A lower bound worked in full for 1,3,4-thiadiazole (C₂H₂N₂S), (4e, 4o)

The model geometry is planar C2v, with these bond lengths in Å: C1–N1, C2–N2 1.28; each C–S 1.74; N1–N2 1.32; C1–H1, C2–H2 1.07. Angles: C2–S–C1 85°, H1–C1–S 122°. H is the Coulomb Hamiltonian of 4 electrons in the 4 natural orbitals of a ¹A₁ CASSCF/def2-SVP solution, with 20 inner orbitals (11 a₁, 2 b₁, 7 b₂) kept full.

Orbitals (C2v labels; main atomic weights):
1 (b₁): π(C–N, N–N); N 2p 77%, C 2p 21%
2 (a₂): π(C–N); C 2p 64%, N 2p 35%
3 (b₁): π*(C–N, C–S); C 2p 64%, N 2p 23%
4 (a₂): π*(C–N, N–N); N 2p 65%, C 2p 35%

With E_pq = Σ_σ a†_pσ a_qσ, and leaving out the constant energy of the nuclei and inner orbitals, H = Σ h_pq E_pq + ½ Σ (pq|rs)(E_pq E_rs − δ_qr E_ps). The integrals below, rounded to whole millihartrees (mEh), define this finite model, whose lower bounds say nothing about the continuum. Those not related to them by permutation symmetry are zero.
h₁₁ = −1626, h₂₂ = −1404, h₃₃ = −1106, h₄₄ = −1155, h₁₃ = 145, h₂₄ = −118
(11|11) = 435, (22|22) = 367, (33|33) = 363, (44|44) = 442, (11|22) = 368, (11|33) = 353, (11|44) = 427, (22|33) = 357, (22|44) = 377, (33|44) = 370
(12|12) = 101, (13|13) = 74, (14|14) = 89, (23|23) = 78, (24|24) = 91, (34|34) = 112
(11|13) = −79, (11|24) = 83, (12|14) = 58, (12|23) = 31, (12|34) = −100, (13|22) = −13, (13|24) = −78, (13|33) = −5, (13|44) = −70, (14|23) = −43, (14|34) = −52, (22|24) = 12, (23|34) = −42, (24|33) = −1, (24|44) = 73

Enclose its lowest singlet energy E by a trial state and a certificate short enough to check.

Energy bounds are rounded outwards (lower ones down, upper ones up), and floors on eigenvalues and the certificate's constant are rounded down. Gaps come from the printed energies.

The determinant Φ with occupations |2200⟩ has E₀ = 2h₁₁ + 2h₂₂ + (11|11) + (22|22) + 4(11|22) − 2(12|12) = −3988. These orthogonal functions have its spin:
E₃₁E₄₂Φ, with squared norm 4 and coupling to Φ 4(13|24) − 2(14|23) = −226
E₃₂²Φ/2, with coupling to Φ (23|23) = 78, lies −2h₂₂ + 2h₃₃ − (22|22) + (33|33) − 4(11|22) + 4(11|33) + 2(12|12) − 2(13|13) = 586 above it
E₄₁²Φ/2, with coupling to Φ (14|14) = 89
E₄₂²Φ/2, with coupling to Φ (24|24) = 91
E₃₁²Φ/2, with coupling to Φ (13|13) = 74
On Φ and these, H − E₀ has the lower triangle [0; −226, 3696; 78, 286, 586; 89, 286, 0, 1005; 91, −112, 112, 101, 833; 74, −112, 101, 112, 0, 970]. The coefficients 1, 0.07, −0.14, −0.09, −0.07, −0.04 give E ≤ −3988 − 46.8688/1.0538 ≤ −4032.47. Full CI, which is numerically exact, gives E ≤ −4046.626, so the correlation energy E₀ − E is 58.626 mEh.

On 4 electrons, H is a sum over pairs of K = (h + h′)/3 + v, where h and h′ act on the pair's two electrons and v is their repulsion. A singlet has on average 3 singlet and 3 triplet pairs. Each costs at least K's lowest eigenvalue for its spin (the D condition). The normalized pair 11 has 2×(−1626)/3 + 435 = −649.0, and 12 has (−1626 − 1404)/3 + 368 ± 101. Here are K's blocks, as rounded lower triangles, each with a floor on its eigenvalues that was proved by exact elimination.
Singlet 11, 13, 22, 24, 33, 44: [−649.0; −43.4, −483.7; 101.0, 43.8, −569.0; 82.0, −143.0, −38.7, −385.0; 74.0, 61.3, 78.0, −59.4, −374.3; 89.0, −73.5, 91.0, 47.6, 112.0, −328.0] ≥ −747.4
Singlet 12, 14, 23, 34: [−541.0; 101.7, −411.0; 66.3, −178.0, −401.7; −121.0, −73.7, −82.3, −271.7] ≥ −684.5
Triplet 12, 14, 23, 34: [−743.0; −14.3, −589.0; −4.3, −22.0, −557.7; −35.0, 30.3, −1.7, −495.7] ≥ −748.7
Triplet 13, 24: [−631.7; −57.0, −567.0] ≥ −664.9
So E ≥ −3×747.4 − 3×748.7 = −4488.3, a gap of 753% of the correlation energy.

Holes give the Q condition. The full shell has the Fock elements F₁₁ = −1626 + 435 + 2×368 − 101 + 2×353 − 74 + 2×427 − 89 = 841, F₂₂ = −1404 + 367 + 2×368 − 101 + 2×357 − 78 + 2×377 − 91 = 897, F₃₃ = −1106 + 363 + 2×353 − 74 + 2×357 − 78 + 2×370 − 112 = 1153, F₄₄ = −1155 + 442 + 2×427 − 89 + 2×377 − 91 + 2×370 − 112 = 1343, F₁₃ = −84 and F₂₄ = 115, and the energy tr(h + F) = −1057. Its 4 holes have −F for h and the same repulsion, and form 3 singlet and 3 triplet pairs.
Singlet 11, 13, 22, 24, 33, 44: [−125.7; −72.1, −237.7; 101.0, 43.8, −231.0; 82.0, −143.0, −37.2, −278.7; 74.0, 32.5, 78.0, −59.4, −405.7; 89.0, −73.5, 91.0, 49.0, 112.0, −453.3] ≥ −574.4
Singlet 12, 14, 23, 34: [−110.3; 102.7, −212.0; 46.0, −178.0, −248.3; −121.0, −94.0, −81.3, −350.0] ≥ −506.8
Triplet 12, 14, 23, 34: [−312.3; −13.3, −390.0; 16.0, −22.0, −404.3; −35.0, 10.0, −2.7, −574.0] ≥ −579.0
Triplet 13, 24: [−385.7; −57.0, −460.7] ≥ −491.5
So E ≥ −1057 − 3×574.4 − 3×579.0 = −4517.2, a gap of 803%.

Subtracting squares first does better. Let γ_pq = ⟨E_pq⟩ and Γ_pq,rs = Σ_στ ⟨a†_pσ a†_qτ a_sτ a_rσ⟩ = Γ_qp,sr = Γ_rs,pq in a real state, so that ⟨H⟩ = Σ h_pq γ_pq + ½ Σ (pr|qs) Γ_pq,rs. ‖B‖² is ⟨B†B⟩ summed over any spin components, P†_pq = a†_p↑a†_q↓ + a†_q↑a†_p↓ (one term if p = q), and σ_pq = a†_p σ a_q with Pauli's matrices.
s₁ = ‖E₁₂ − 0.57E₃₄ − 0.46E₄₃‖² = γ₂₂ + 0.2116γ₃₃ + 0.3249γ₄₄ + Γ₁₂,₂₁ + 0.5365Γ₃₄,₄₃ − 0.92Γ₁₃,₂₄ − 1.14Γ₁₄,₂₃ + 0.5244Γ₃₃,₄₄
s₂ = ‖P†₂₂ + 0.84P†₁₁ + 0.21P†₃₃ + 0.2P†₄₄‖² = 1.7897 − 0.7056γ₁₁ − γ₂₂ − 0.0441γ₃₃ − 0.04γ₄₄ + 0.3528Γ₁₁,₁₁ + 0.5Γ₂₂,₂₂ + 0.02205Γ₃₃,₃₃ + 0.02Γ₄₄,₄₄ + 0.84Γ₁₁,₂₂ + 0.1764Γ₁₁,₃₃ + 0.168Γ₁₁,₄₄ + 0.21Γ₂₂,₃₃ + 0.2Γ₂₂,₄₄ + 0.042Γ₃₃,₄₄
s₃ = ‖P†₁₄ + 0.55P†₁₂ − 0.11P†₃₄‖² = 2.6292 − 1.3025γ₁₁ − 0.3025γ₂₂ − 0.0121γ₃₃ − 1.0121γ₄₄ + 0.22γ₁₃ − 1.1γ₂₄ + 0.3025Γ₁₂,₁₂ + 0.3025Γ₁₂,₂₁ + Γ₁₄,₁₄ + Γ₁₄,₄₁ + 0.0121Γ₃₄,₃₄ + 0.0121Γ₃₄,₄₃ + 1.1Γ₁₂,₁₄ − 0.121Γ₁₂,₃₄ + 1.1Γ₁₂,₄₁ − 0.121Γ₁₂,₄₃ − 0.22Γ₁₄,₃₄ − 0.22Γ₁₄,₄₃
s₄ = ‖P†₁₂ + 0.43P†₂₃ − 0.19P†₃₄‖² = 2.442 − γ₁₁ − 1.1849γ₂₂ − 0.221γ₃₃ − 0.0361γ₄₄ − 0.86γ₁₃ + 0.1634γ₂₄ + Γ₁₂,₁₂ + Γ₁₂,₂₁ + 0.1849Γ₂₃,₂₃ + 0.1849Γ₂₃,₃₂ + 0.0361Γ₃₄,₃₄ + 0.0361Γ₃₄,₄₃ + 0.86Γ₁₂,₂₃ + 0.86Γ₁₂,₃₂ − 0.38Γ₁₂,₃₄ − 0.38Γ₁₂,₄₃ − 0.1634Γ₂₃,₃₄ − 0.1634Γ₂₃,₄₃
s₅ = ‖P†₁₁ − 0.88P†₁₃ + 0.8P†₂₄ − 0.52P†₂₂‖² = 4.0992 − 1.7744γ₁₁ − 0.9104γ₂₂ − 0.7744γ₃₃ − 0.64γ₄₄ + 1.76γ₁₃ + 0.832γ₂₄ + 0.5Γ₁₁,₁₁ + 0.7744Γ₁₃,₁₃ + 0.7744Γ₁₃,₃₁ + 0.1352Γ₂₂,₂₂ + 0.64Γ₂₄,₂₄ + 0.64Γ₂₄,₄₂ − 1.76Γ₁₁,₁₃ − 0.52Γ₁₁,₂₂ + 1.6Γ₁₁,₂₄ + 0.9152Γ₁₃,₂₂ − 1.408Γ₁₃,₂₄ − 1.408Γ₁₃,₄₂ − 0.832Γ₂₂,₂₄
s₆ = ‖E₂₄ − 0.63E₁₃ − 0.22E₃₁ + 0.2E₄₂‖² = 0.0484γ₁₁ + 0.04γ₂₂ + 0.3969γ₃₃ + γ₄₄ + 0.4453Γ₁₃,₃₁ + 1.04Γ₂₄,₄₂ + 0.2772Γ₁₁,₃₃ − 0.692Γ₁₂,₃₄ − 1.348Γ₁₄,₃₂ + 0.4Γ₂₂,₄₄
s₇ = ‖E₁₄ + 0.43E₂₁ − 0.35E₃₄ + 0.12E₄₁‖² = 0.1993γ₁₁ + 1.1225γ₄₄ + 0.1849Γ₁₂,₂₁ + 1.0144Γ₁₄,₄₁ + 0.1225Γ₃₄,₄₃ + 0.86Γ₁₁,₂₄ + 0.24Γ₁₁,₄₄ + 0.1032Γ₁₂,₄₁ − 0.301Γ₁₃,₂₄ − 0.084Γ₁₃,₄₄ − 0.7Γ₁₄,₄₃
s₈ = ‖σ₁₄ − 0.34σ₂₃ + 0.16σ₃₂ − 0.15σ₄₁‖² = 0.0675γ₁₁ + 0.0768γ₂₂ + 0.3468γ₃₃ + 3γ₄₄ − 2.045Γ₁₄,₁₄ − 1.0225Γ₁₄,₄₁ − 0.2824Γ₂₃,₂₃ − 0.1412Γ₂₃,₃₂ + 0.9Γ₁₁,₄₄ − 0.844Γ₁₂,₃₄ − 0.422Γ₁₂,₄₃ + 1.456Γ₁₃,₂₄ + 0.728Γ₁₃,₄₂ + 0.3264Γ₂₂,₃₃
s₉ = ‖E₂₃ + 0.61E₁₂ − 0.43E₄₃ + 0.14E₃₂‖² = 0.3917γ₂₂ + 1.1849γ₃₃ + 0.3721Γ₁₂,₂₁ + 1.0196Γ₂₃,₃₂ + 0.1849Γ₃₄,₄₃ + 0.1708Γ₁₂,₂₃ + 1.22Γ₁₃,₂₂ − 0.5246Γ₁₃,₂₄ + 0.28Γ₂₂,₃₃ − 0.86Γ₂₃,₃₄ − 0.1204Γ₂₄,₃₃

In ⟨H⟩ − 27.7s₁ − 136.3s₂ − 91.5s₃ − 52.9s₄ − 39s₅ − 84s₆ − 56s₇ − 26s₈ − 21s₉, these coefficients change:
constant: −1.7897×136.3 − 2.6292×91.5 − 2.442×52.9 − 4.0992×39 ≥ −773.56
γ₁₁: −1626 + 0.7056×136.3 + 1.3025×91.5 + 52.9 + 1.7744×39 − 0.0484×84 − 0.1993×56 − 0.0675×26 ≈ −1305.53
γ₂₂: −1404 − 27.7 + 136.3 + 0.3025×91.5 + 1.1849×52.9 + 0.9104×39 − 0.04×84 − 0.0768×26 − 0.3917×21 ≈ −1183.12
γ₃₃: −1106 − 0.2116×27.7 + 0.0441×136.3 + 0.0121×91.5 + 0.221×52.9 + 0.7744×39 − 0.3969×84 − 0.3468×26 − 1.1849×21 ≈ −1130.09
γ₄₄: −1155 − 0.3249×27.7 + 0.04×136.3 + 1.0121×91.5 + 0.0361×52.9 + 0.64×39 − 84 − 1.1225×56 − 3×26 ≈ −1263.93
γ₁₃: 290 − 0.22×91.5 + 0.86×52.9 − 1.76×39 ≈ 246.72
γ₂₄: −236 + 1.1×91.5 − 0.1634×52.9 − 0.832×39 ≈ −176.44
Γ₁₁,₁₁: 217.5 − 0.3528×136.3 − 0.5×39 ≈ 149.91
Γ₁₂,₁₂: 368 − 0.3025×91.5 − 52.9 ≈ 287.42
Γ₁₂,₂₁: 101 − 27.7 − 0.3025×91.5 − 52.9 − 0.1849×56 − 0.3721×21 ≈ −25.45
Γ₁₃,₁₃: 353 − 0.7744×39 ≈ 322.8
Γ₁₃,₃₁: 74 − 0.7744×39 − 0.4453×84 ≈ 6.39
Γ₁₄,₁₄: 427 − 91.5 + 2.045×26 = 388.67
Γ₁₄,₄₁: 89 − 91.5 − 1.0144×56 + 1.0225×26 ≈ −32.72
Γ₂₂,₂₂: 183.5 − 0.5×136.3 − 0.1352×39 ≈ 110.08
Γ₂₃,₂₃: 357 − 0.1849×52.9 + 0.2824×26 ≈ 354.56
Γ₂₃,₃₂: 78 − 0.1849×52.9 + 0.1412×26 − 1.0196×21 ≈ 50.48
Γ₂₄,₂₄: 377 − 0.64×39 = 352.04
Γ₂₄,₄₂: 91 − 0.64×39 − 1.04×84 = −21.32
Γ₃₃,₃₃: 181.5 − 0.02205×136.3 ≈ 178.49
Γ₃₄,₃₄: 370 − 0.0121×91.5 − 0.0361×52.9 ≈ 366.98
Γ₃₄,₄₃: 112 − 0.5365×27.7 − 0.0121×91.5 − 0.0361×52.9 − 0.1225×56 − 0.1849×21 ≈ 83.38
Γ₄₄,₄₄: 221 − 0.02×136.3 ≈ 218.27
Γ₁₁,₁₃: −158 + 1.76×39 = −89.36
Γ₁₁,₂₂: 101 − 0.84×136.3 + 0.52×39 ≈ 6.79
Γ₁₁,₂₄: 116 − 1.6×39 − 0.86×56 = 5.44
Γ₁₁,₃₃: 74 − 0.1764×136.3 − 0.2772×84 ≈ 26.67
Γ₁₁,₄₄: 89 − 0.168×136.3 − 0.24×56 − 0.9×26 ≈ 29.26
Γ₁₂,₁₄: 166 − 1.1×91.5 = 65.35
Γ₁₂,₂₃: 62 − 0.86×52.9 − 0.1708×21 ≈ 12.92
Γ₁₂,₃₂: −26 − 0.86×52.9 ≈ −71.49
Γ₁₂,₃₄: −156 + 0.121×91.5 + 0.38×52.9 + 0.692×84 + 0.844×26 ≈ −44.75
Γ₁₂,₄₁: 116 − 1.1×91.5 − 0.1032×56 ≈ 9.57
Γ₁₂,₄₃: −86 + 0.121×91.5 + 0.38×52.9 + 0.422×26 ≈ −43.85
Γ₁₃,₂₂: 62 − 0.9152×39 − 1.22×21 ≈ 0.69
Γ₁₃,₂₄: −200 + 0.92×27.7 + 1.408×39 + 0.301×56 − 1.456×26 + 0.5246×21 ≈ −129.59
Γ₁₃,₄₂: −86 + 1.408×39 − 0.728×26 ≈ −50.02
Γ₁₃,₄₄: −104 + 0.084×56 ≈ −99.3
Γ₁₄,₂₃: −200 + 1.14×27.7 ≈ −168.42
Γ₁₄,₃₂: −156 + 1.348×84 ≈ −42.77
Γ₁₄,₃₄: −140 + 0.22×91.5 = −119.87
Γ₁₄,₄₃: −104 + 0.22×91.5 + 0.7×56 = −44.67
Γ₂₂,₂₄: 24 + 0.832×39 ≈ 56.45
Γ₂₂,₃₃: 78 − 0.21×136.3 − 0.3264×26 − 0.28×21 ≈ 35.01
Γ₂₂,₄₄: 91 − 0.2×136.3 − 0.4×84 = 30.14
Γ₂₃,₃₄: −84 + 0.1634×52.9 + 0.86×21 ≈ −57.3
Γ₂₃,₄₃: −2 + 0.1634×52.9 ≈ 6.64
Γ₂₄,₃₃: −84 + 0.1204×21 ≈ −81.47
Γ₃₃,₄₄: 112 − 0.5244×27.7 − 0.042×136.3 ≈ 91.75
Sharing each, unrounded, among its equal moments gives new integrals, and a new K.
Singlet 11, 13, 22, 24, 33, 44: [−570.53; −5.03, −482.68; 6.79, 0.49, −568.59; 3.85, −89.80, −1.67, −484.96; 26.67, 51.08, 35.01, −57.61, −396.40; 29.26, −70.21, 30.14, 61.65, 91.75, −406.07] ≥ −576.69
Singlet 12, 14, 23, 34: [−567.57; 8.05, −500.54; 11.83, −105.60, −366.03; −44.30, −41.15, −54.73, −347.64] ≥ −576.68
Triplet 12, 14, 23, 34: [−516.68; −1.52, −435.09; 1.09, −62.83, −466.99; −0.45, 3.52, −2.56, −514.40] ≥ −516.78
Triplet 13, 24: [−495.47; −39.79, −442.32] ≥ −516.75
So E ≥ −773.56 − 3×576.69 − 3×516.78 = −4053.97, a gap of 13%, and with the short trial state −4053.97 ≤ E ≤ −4032.47.

What each square buys, with the weights optimized afresh each time:
square | E ≥ with those up to it | E ≥ with all but it
s₁ | −4347 | −4096.8
s₂ | −4208.9 | −4259
s₃ | −4183.4 | −4130.6
s₄ | −4159.1 | −4122.2
s₅ | −4110.0 | −4107.3
s₆ | −4079.0 | −4108.3
s₇ | −4071.2 | −4074.6
s₈ | −4066.6 | −4068.3
s₉ | −4053.2 | −4066.6

A semidefinite program over all squares of aa, a†a† and a†a (DQG) certifies −4049.98 (a gap of 5.7%, in 0.06 s). Adding T1 and T2′, the sums of two squares of cubic operators whose three-electron terms cancel, gives −4046.628 (within 0.002 mEh).